Boundary terms in a cluster bound for the spinless model with two repulsions on the two-leg ladder at n = 1/2

Spinless fermions move on an infinite one-dimensional lattice with sites A and B in each cell. Each cell's bonds, with the far end's cell offset in brackets, are of three types:
  α (legs): A–A(1), B–B(1), with t = 1, V = 1
  β (rungs): A–B, with t = 2, V = 1
  γ (farther pairs): A–B(1), B–A(1), with t = 0, V = 0.5
Each site has five bonds.

  H = Σ_bonds [−t T_ij + V q_i q_j],

with T_ij = c†_i c_j + h.c. and q_i = n_i − ½. There are n = 1/2 fermions per site, or 1 per cell, and e is the ground-state energy per site.

Take the cluster A0 A1 B1 A2 B2 A3, with sites numbered 1 to 6 in that order. Sites are named by position, so B1 is site B of cell 1. Which equalities between the means of equivalent operators raise its lower bound on e most, starting from equal weights?

Bounds are rounded outwards (lower ones down, upper ones up), and a tiny safety margin can shift even round values. Gaps and percentages come from the printed numbers.

Averaging a ground state over the lattice's symmetries keeps its energy and gives equivalent terms equal means. All sites are equivalent. So if a cluster operator h has the same total coefficient, for each type of term, as one cell of H, then 2e = ⟨h⟩, which is at least the lowest level λ of h over all sectors of particle number. Particle–hole symmetry makes a chemical potential unnecessary. A cluster's means refer to the lowest state of h, or to a mixture if there are several. The cluster has the bonds α 12 24 35 46, β 23 45, γ 13 25 34 56. Equal weights give
  h = −0.5(T_12 + T_24 + T_35 + T_46) − (T_23 + T_45) + 0.5(q_1 q_2 + q_2 q_3 + q_2 q_4 + q_3 q_5 + q_4 q_5 + q_4 q_6) + 0.25(q_1 q_3 + q_2 q_5 + q_3 q_4 + q_5 q_6),
and e ≥ −1.333999. The largest sector has 20 states. Some of the means that should agree are (uncertified)
  T_12 0.683, T_24 0.075, T_35 0.435;
  q_1 q_2 −0.126, q_2 q_4 −0.014, q_3 q_5 −0.061.

Upper bounds come from trial states. Uncorrelated sites, filled at random, have energy 0. A Hartree–Fock state with about equal densities on all sites gives e ≤ −1.124999. A matrix-product state of bond dimension 16 gives e ≤ −1.129300. A gap is the distance from a lower bound to −1.129300, relative to the energy 1.129300 gained over the uncorrelated sites.

If operators F and G are equivalent in the lattice, a multiple of F − G may be added to h, and the best one forces ⟨F⟩ = ⟨G⟩. Below, operators are averaged over the permutations generated by (1 6)(2 4)(3 5). For the five types of operator whose means disagree most, among simple ones on up to three orbitals, imposing just the most violated relation gives
  T_12 − T_24, with mean 0.608: e ≥ −1.214522;
  q_2 T_34 − q_2 T_13, with mean 0.211: e ≥ −1.239853;
  q_2 q_4 − q_1 q_2, with mean 0.112: e ≥ −1.289490;
  q_1 T_25 − q_3 T_56, with mean 0.066: e ≥ −1.309218;
  q_2 T_56 − q_1 T_34, with mean 0.013: e ≥ −1.333651.
Each step below makes such trials and keeps the best, reoptimizing all coefficients. An arrow is a translation, and ~ another symmetry.
step | F | G | their sites | ⟨F⟩, ⟨G⟩ before | both after | lower bound | its rise as a share of the starting gap
1 | T_12 | T_24 | A0 A1 → A1 A2 | 0.683, 0.075 | 0.341 | −1.214522 | 58%
2 | T_12 | T_35 | A0 A1 ~ B1 B2 | 0.341, −0.160 | 0.331 | −1.154550 | 29%
3 | q_2 T_56 | q_1 T_34 | A1 B2 A3 → A0 B1 A2 | 0.0002, −0.183 | −0.015 | −1.134829 | 10%
4 | q_3 T_25 | q_2 T_13 | B1 A1 B2 ~ A1 A0 B1 | −0.034, −0.121 | −0.069 | −1.132209 | 1.3%
5 | q_2 q_5 | q_1 q_3 | A1 B2 → A0 B1 | 0.017, 0.008 | 0.016 | −1.131952 | 0.1%
6 | q_2 q_4 | q_1 q_2 | A1 A2 → A0 A1 | −0.072, −0.089 | −0.021 | −1.129996 | 1.0%

Steps 3 and 4 bring in operators that h did not contain. Rounded to three decimals, the final certificate adds to h
  0.499(T_12 − T_24) + 0.259(T_12 − T_35) + 0.209(q_2 T_56 − q_1 T_34) + 0.499(q_3 T_25 − q_2 T_13) + 0.45(q_2 q_5 − q_1 q_3) + 0.544(q_2 q_4 − q_1 q_2).
With 0, 1, 2, … fermions the lowest levels are about 1.00, −1.93, −2.259, −2.260, −2.259, −1.93, 1.00. The proved minimum gives e ≥ −2.260017/2 ≥ −1.130009. A separate certificate, not shown, has less rounded coefficients, and its own minimum over all particle numbers gives −1.129996.

Optimizing the weights of H's terms imposes 5 relations and gives −1.136926. Whole families add to that:
family | more relations | lower bound | share of that gap closed
+ q_k T_ij | 4 | −1.129996 | 91%
+ the families on up to three orbitals together | 4 | −1.129996 | 91%
The single family's largest mismatch at the optimized weights is q_2 T_34 −0.054 against q_2 T_13 −0.112.
The last row took <0.1 s from a warm start, and the six chosen relations reach 100% of its gain over their starting point.

Result: −1.129996 ≤ e ≤ −1.129300, a gap of 0.062%. The lower bound comes from the separate certificate for step 6.